Slowest relaxation of a stirred mixture of 3 species

N particles react by
A + B ⇌ 2B, k = 1 forward, 2 back
A + C ⇌ 2B, k = 1 forward, 4 back
A + C ⇌ B + C, k = 1 forward, 2 back
A + C ⇌ 2C, k = 1 forward, 1 back
at rates k·nn′/N, or k·n(n − 1)/N for like reactants. Bound the master equation's least nonzero decay rate Δ, over all compositions, as N → ∞.

All bounds are rounded outwards (lower ones down, upper ones up). The percentage width comes from the printed bounds.

Write dp/dt = −Hp/N. Detailed balance holds at A:B:C = 2:1:2, so H is similar to a sum of positive terms hᵢⱼ, one for each pair of particles. Two particles: H = [[1,0,−4,0,0], [0,3,−8,−2,−2], [−1,−1,12,0,0], [0,−1,0,2,0], [0,−1,0,0,2]] on AB,AC,BB,BC,CC; and H = 0 on any other pair. So a pair term has norm at most 13.147.

Upper bounds. The fractions obey a′ = −ab − 3ac + 6b² + 2bc + c², b′ = ab + 3ac − 10b² − 2bc, c′ = 4b² − c². Near an equilibrium, linear observables are eigenfunctions up to an error of order 1/√N, so each nonzero eigenvalue x of the linearized dynamics is at least Δ. Among the species present, its matrix is minus the Jacobian. For absent species it is instead minus the rate matrix of one such particle in that background, which counts as lost when a reaction leaves two of them. For example, by composition A:B:C,
1:0:0 has [[0,0,0], [0,1,0], [0,0,3]], x(x − 1)(x − 3) = 0, so Δ ≤ 1.
2:1:2 has [[7,−14,0], [−7,22,−4], [0,−8,4]]/5, x(x − 1)(5x − 28) = 0, so Δ ≤ 1.

Lower bounds. H² sums products of pair terms that coincide (≥ 0), share one particle (T) or are disjoint (R ≥ 0). If T + tR ≥ κH for n particles and some fixed t, averaging over the n-subsets of N particles gives T + tR(n − 3)/(N − 3) ≥ κH(N − 2)/(n − 2). For large N the left side is at most H², so Δ ≥ κ/(n − 2). For n = 3, κ is the least generalized eigenvalue away from the zero mode. On the class of connected states on which H acts:
AAB,AAC,ABB,ABC,ACC,BBB,BBC,BCC,CCC: H = [[2,0,−4,0,0,0,0,0,0], [0,6,−8,−2,−2,0,0,0,0], [−2,−2,14,0,0,−12,0,0,0], [0,−2,0,6,0,−24,−8,−2,0], [0,−2,0,0,8,0,−8,−4,−6], [0,0,−2,−1,0,36,0,0,0], [0,0,0,−2,−2,0,16,0,0], [0,0,0,−1,−2,0,0,6,0], [0,0,0,0,−2,0,0,0,6]], T = [[2,0,−12,0,0,48,0,0,0], [0,18,−40,−14,−18,144,32,12,12], [−6,−10,78,10,2,−444,0,0,0], [0,−14,40,50,14,−648,−104,−14,0], [0,−18,8,14,56,0,−72,−36,−54], [4,6,−74,−27,0,876,4,0,0], [0,8,0,−26,−18,24,120,6,6], [0,6,0,−7,−18,0,12,28,6], [0,4,0,0,−18,0,8,4,30]], 123κ⁸ − 6208κ⁷ + 109140κ⁶ − 909066κ⁵ + 3934487κ⁴ − 8882176κ³ + 9694006κ² − 4181830κ + 376276 = 0, κ = 0.1198
So Δ ≥ 0.119.

Lower bounds on Δ as n grows. Knabe's version uses only the n-particle gap ε and the pair term's norm, and the other columns are κ/(n − 2):
n | largest matrix | gap ε of H ≥ | Knabe (ε − 13.147)/(n − 2) | t = 0 | t = 1 | t = 100 | seconds
3 | 9 | 1.364 | none | 0.119 | 0.119 | 0.119 | 0.02
4 | 14 | 1.859 | none | 0.141 | 0.181 | 0.688 | 0.02
5 | 20 | 2.349 | none | 0.154 | 0.228 | 0.821 | 0.02
7 | 35 | 3.448 | none | 0.170 | 0.314 | 0.929 | 0.03
10 | 65 | 5.534 | none | 0.185 | 0.428 | 0.977 | 0.03
15 | 135 | 10.01 | none | 0.198 | 0.573 | 0.9921 | 0.09
25 | 350 | 19.91 | 0.294 | 0.209 | 0.714 | 0.9960 | 0.7

So 0.9960 ≤ Δ ≤ 1, a width of 0.40% of the upper bound. A worst state (uncertified) at n = 25, t = 100 has mean composition 96:4:≈0%, against 100:0:0% for the nearest tied best equilibrium above.